Sums of squares for a spin-½ chain with XX, XZ and Z terms

Each site n ∈ ℤ has a spin ½, with Pauli matrices Xₙ, Yₙ, Zₙ, and

H = Σₙ [−XₙXₙ₊₁ + 1.5 XₙZₙ₊₁ − 0.5 Zₙ].

Bound the ground-state energy per site, e, by writing H as a constant plus squares.

Bounds are rounded outwards (lower ones down, upper ones up), but values after ≈ are rounded to the nearest. Gaps come from the printed numbers.

Term by term, e ≥ −3. Anticommuting terms do better: (−X₁X₂ + 1.5X₁Z₂ − 0.5Z₁)² = 3.5, so e ≥ −√3.5 ≥ −1.871.

A square A†A has a nonnegative mean, and a Pauli string's lies in [−1, 1]. Write ≃ for equality once summed over translates.
A = 7 − 2Z₂ + 2X₁Z₂ − 4X₂X₃ + 4X₂Z₃ has A†A = 89 − 8X₁ − 28Z₂ + 28X₁Z₂ − 56X₂X₃ + 56X₂Z₃ ≃ 89 − 8X₁ − 28Z₁ − 56X₁X₂ + 84X₁Z₂.
The summand of H is then ≃ (1/56) A†A − 89/56 + (1/7) X₁, so e ≥ −89/56 − 1/7 = −97/56 ≈ −1.7321.

A better choice:
B = 11 − 4iY₃ − 4Z₃ − iX₁Y₂ + 6X₂Z₃ − 2Z₂Z₃ − 5X₃X₄ + 5X₃Z₄ has B†B = 244 − 48X₂ + 16Z₂ + 32X₃ − 88Z₃ − 48X₂X₃ + 132X₂Z₃ + 16Z₂X₃ − 44Z₂Z₃ − 110X₃X₄ + 110X₃Z₄ − 40Z₃X₄ + 40Z₃Z₄ + 4X₁X₂Z₃ + 8X₁Y₂Y₃ + 12X₁Z₂Z₃ ≃ 244 − 16X₁ − 72Z₁ − 158X₁X₂ + 242X₁Z₂ − 24Z₁X₂ − 4Z₁Z₂ + 4X₁X₂Z₃ + 8X₁Y₂Y₃ + 12X₁Z₂Z₃.
C = 3 + 7X₂ + iY₃ + 8Z₃ − 3iX₁Y₂ − 2iX₂Y₃ + 2X₂Z₃ − 3Z₂Z₃ has C†C = 149 + 70X₂ − 48Z₂ + 8X₃ + 76Z₃ + 42X₁Z₂ − 28X₂X₃ + 124X₂Z₃ − 6Z₂X₃ − 18Z₂Z₃ + 18X₁X₂Z₃ − 6X₁Y₂Y₃ + 12X₁Z₂Z₃ ≃ 149 + 78X₁ + 28Z₁ − 28X₁X₂ + 166X₁Z₂ − 6Z₁X₂ − 18Z₁Z₂ + 18X₁X₂Z₃ − 6X₁Y₂Y₃ + 12X₁Z₂Z₃.
D = 9 − 5X₁ − 11iY₂ − 10Z₂ + 6iX₁Y₂ + 11X₁Z₂ − 2Z₁Z₂ + 3X₂Z₃ has D†D = 497 − 442X₁ + 40Z₁ + 352X₂ − 290Z₂ − 362X₁X₂ + 298X₁Z₂ + 44Z₁X₂ − 36Z₁Z₂ + 54X₂Z₃ + 66Z₂Z₃ − 30X₁X₂Z₃ − 36X₁Z₂Z₃ ≃ 497 − 90X₁ − 250Z₁ − 362X₁X₂ + 352X₁Z₂ + 44Z₁X₂ + 30Z₁Z₂ − 30X₁X₂Z₃ − 36X₁Z₂Z₃.
The summand of H is then ≃ 0.00231 B†B + 0.0023 C†C + 0.00157 D†D − 1.68663 − 0.00114 X₁ − 0.00558 Z₁ − 0.00228 X₁X₂ + 0.00654 X₁Z₂ + 0.00016 Z₁X₂ + 0.00354 Z₁Z₂ − 0.00354 X₁X₂Z₃ − 0.00468 X₁Y₂Y₃ + 0.0012 X₁Z₂Z₃, so e ≥ −1.71529, after subtracting the sizes of the leftover strings.

Matrix-product states of bond dimension χ give e ≤ −1.684553 (χ = 2) and −1.684602 (χ = 4 to 32). From its unrounded means, the best has ⟨B†B⟩ = 1.76, ⟨C†C⟩ = 1.9 and ⟨D†D⟩ = 0.66. With their weights these contribute 0.0041 + 0.0044 + 0.0010 = 0.0095 to its excess of about 0.0307 over −1.71529, and the leftover strings the rest. The best product state found has −1.662606, which puts the correlation energy at about 0.021996. Gaps to −1.684602 below are fractions of that.

A semidefinite program finds the best squares built from all strings, of limited length, in a window of sites, with leftover terms of H bounded by their size:

most factors | most sites spanned | window | strings | e ≥ | gap | time
1 | 1 | 4 | 13 | −1.862 | 807% | 0.01 s
1 | 1 | 12 | 37 | −1.862 | 807% | 0.02 s
2 | 2 | 4 | 40 | −1.68522 | 2.8% | 0.03 s
2 | 2 | 10 | 112 | −1.68473 | 0.58% | 0.3 s
2 | 3 | 6 | 100 | −1.684642 | 0.18% | 0.2 s
3 | 3 | 4 | 112 | −1.68522 | 2.8% | 0.1 s
3 | 3 | 6 | 208 | −1.684607 | 0.023% | 2 s
2 | 3 | 10 | 184 | −1.684629 | 0.12% | 2 s

So −1.684607 ≤ e ≤ −1.684602. The lower bound comes from the row (3, 3, 6), by a separate certificate that is not printed. The row (2, 3, 6) falls from −1.684642 to −1.68472 when the squares may not use Xₙ anywhere, −1.684697 without Zₙ, −1.684678 without Yₙ, −1.684656 without YₙZₙ₊₁ and −1.684654 without XₙZₙ₊₁. Dropping the identity, ZₙZₙ₊₁ or XₙXₙ₊₁ alone costs at most 0.000011. Other strings, which it uses no more than these, were not tested.

uncertified mean | best row's optimum | trial state
XₙXₙ₊₁ | 0.640 | 0.640
XₙZₙ₊₁ | −0.512 | −0.512
Zₙ | 0.554 | 0.554
Xₙ | −0.816 | −0.816
ZₙXₙ₊₁ | −0.512 | −0.512
ZₙZₙ₊₁ | 0.230 | 0.230
XₙXₙ₊₁Zₙ₊₂ | 0.401 | 0.401
XₙYₙ₊₁Yₙ₊₂ | −0.088 | −0.088
XₙZₙ₊₁Zₙ₊₂ | −0.225 | −0.226